Grand potential of free fermions on the quartz net with two types of bond at T = 1

The infinite quartz net has sites A, B and C in each cell (r₁,r₂,r₃). With a bare letter meaning cell 0, the bonds of type 1 are the translates of A–B, A–B(−1,0,0), A–C(−1,0,−1), A–C(0,−1,−1) and B–C; those of type 2 are the translates of B–C(0,−1,0). Spinless fermions hop with the one-particle matrix h, whose elements are −1 on type 1 and −2 on type 2, with site energies −1 on A and 1 on B, C measured from the chemical potential. With Boltzmann's constant 1, bound W = 1/6 − T ln 2 − Ω, where Ω is the grand potential per site.

Bounds are rounded outwards (lower ones down, upper ones up), and the gaps between them come from the printed numbers.

Over h's eigenvalues ε, Ω = ⟨ε⟩/2 − T⟨ln 2cosh(ε/2T)⟩. So W is the mean of g(x) = ln cosh((1/2)√x) over the spectrum of x = h². As a sum of T ln(1 + x/ν²) over Matsubara frequencies ν, g has derivatives of alternating sign. The largest absolute row sum of h is 6, so x ≤ 36.

Summing the squares in a row of hᵏ gives the diagonal of h²ᵏ.
At A, h²: 5×1² = 5; h⁴: 5² + 4×2² + 8×1² = 49; h⁶: 4×11² + 5² + 6×3² + 14×2² + 22×1² = 641; h⁸: 49² + 2×32² + 2×30² + 2×22² + 2×18² + 4×17² + 6×10² + 2×8² + 4×5² + 20×4² + 20×2² + 12×1² = 10261.
At B and C, h²: 2² + 4×1² = 8; h⁴: 8² + 4² + 5×2² + 8×1² = 108; h⁶: 26² + 18² + 16² + 2×11² + 2×6² + 4² + 6×3² + 13×2² + 20×1² = 1712; h⁸: 108² + 72² + 48² + 2×45² + 32² + 30² + 3×22² + 2×20² + 3×18² + 16² + 2×11² + 2×10² + 3×8² + 4×6² + 7×5² + 29×4² + 17×2² + 15×1² = 30106.

For k = 0, 1, …, the moments mₖ = ⟨xᵏ⟩ begin 1, 7, 265/3, 1355, 23491, 443467, 26757241/3, 565277209/3. The means of (36 − x)xᵏ begin 29, 491/3, 1825, 25289, 402209, 21137195/3.

A Gauss, Radau or Lobatto rule replaces the spectrum by a few weighted nodes with the same moments up to order K, fixing none, one or both ends of x's range as nodes. The others are the roots of a polynomial that is orthogonal under the weight which vanishes at those ends. The rule integrates a Hermite interpolant of g, whose remainder has one sign, so rules with a node at 0 give lower bounds and the others upper bounds.
K = 1: Lobatto gives (29/36) g(0) + (7/36) g(36), so W ≥ 0.449.
   Gauss gives g(7), so W ≤ 0.699.
K = 2: Radau gives (118/265) g(0) + (147/265) g(265/21), so W ≥ 0.616.
   Radau gives 0.9553 g(491/87) + (118/2641) g(36) ≈ 0.5575 + 0.1032, so W ≤ 0.661.
K = 3: Lobatto gives 0.3978 g(0) + 0.590668 g(5475/491) + 0.01149 g(36) ≈ 0 + 0.59736 + 0.02653, so W ≥ 0.6238.
   Gauss, from the roots of 177x² − 3315x + 7570, gives 0.67638 g(2.6619) + 0.32362 g(16.067) ≈ 0.2038 + 0.4301, so W ≤ 0.6339.
K = 4: Radau, from the roots of 3785x² − 100677x + 537780, gives 0.3112 g(0) + 0.5275 g(7.401) + 0.16128 g(19.198) ≈ 0 + 0.3855 + 0.2435, so W ≥ 0.6290.
   Radau, from the roots of 58811x² − 978051x + 1818768, gives 0.61317 g(2.1332) + 0.3829 g(14.50) + 0.003908 g(36) ≈ 0.1508 + 0.4720 + 0.0090, so W ≤ 0.6318.
K = 5: Lobatto, from the roots of 151564x² − 3689209x + 17718357, gives 0.29260 g(0) + 0.49969 g(6.5833) + 0.20651 g(17.758) + 0.0012014 g(36) ≈ 0 + 0.33169 + 0.29501 + 0.00277, so W ≥ 0.62947.
   Gauss, from the roots of 125537x³ − 4079379x² + 31700118x − 31658316, gives 0.47021 g(1.1679) + 0.435204 g(10.2393) + 0.0945861 g(21.0882) ≈ 0.065543 + 0.412032 + 0.152570, so W ≤ 0.63015.

Gaps are relative to the last row's midpoint, W ≈ 0.630, and K = 9 is skipped.
K | W ≥ | W ≤ | gap/W
6 | 0.62977 | 0.62999 | 0.035%
7 | 0.629807 | 0.629862 | 0.0087%
8 | 0.629836 | 0.629852 | 0.0025%
10 | 0.6298424 | 0.6298438 | 0.00022%
11 | 0.62984273 | 0.62984315 | 6.7×10⁻⁵%
These rules and 14 exact moments took 0.3 s. The high-temperature series begins 7/8 − 265/576 + 271/576 − 399347/645120 ≈ 0.2664, with growing terms from the second on. At K = 8, knowing only x ≤ 72 gives W ≤ 0.629857, and having no ceiling W ≤ 0.629862, which multiply the gap by 1.3 and 1.6.

Now reverse the hopping's sign on the bond B–C and its translates.
At A, h²: 5×1² = 5; h⁴: 5² + 4×2² + 8×1² = 49; h⁶: 4×11² + 5² + 14×2² + 28×1² = 593.
At B and C, h²: 2² + 4×1² = 8; h⁴: 8² + 4² + 5×2² + 8×1² = 108; h⁶: 26² + 18² + 16² + 2×11² + 2×6² + 4² + 13×2² + 26×1² = 1664.
The moments become 1, 7, 265/3, 1307, 21251, 367387, …, first differing at m₃. With the same K for both models, it takes K = 5 to prove that this raises Ω, by W ≤ 0.62781 against the old bound, W ≥ 0.62947.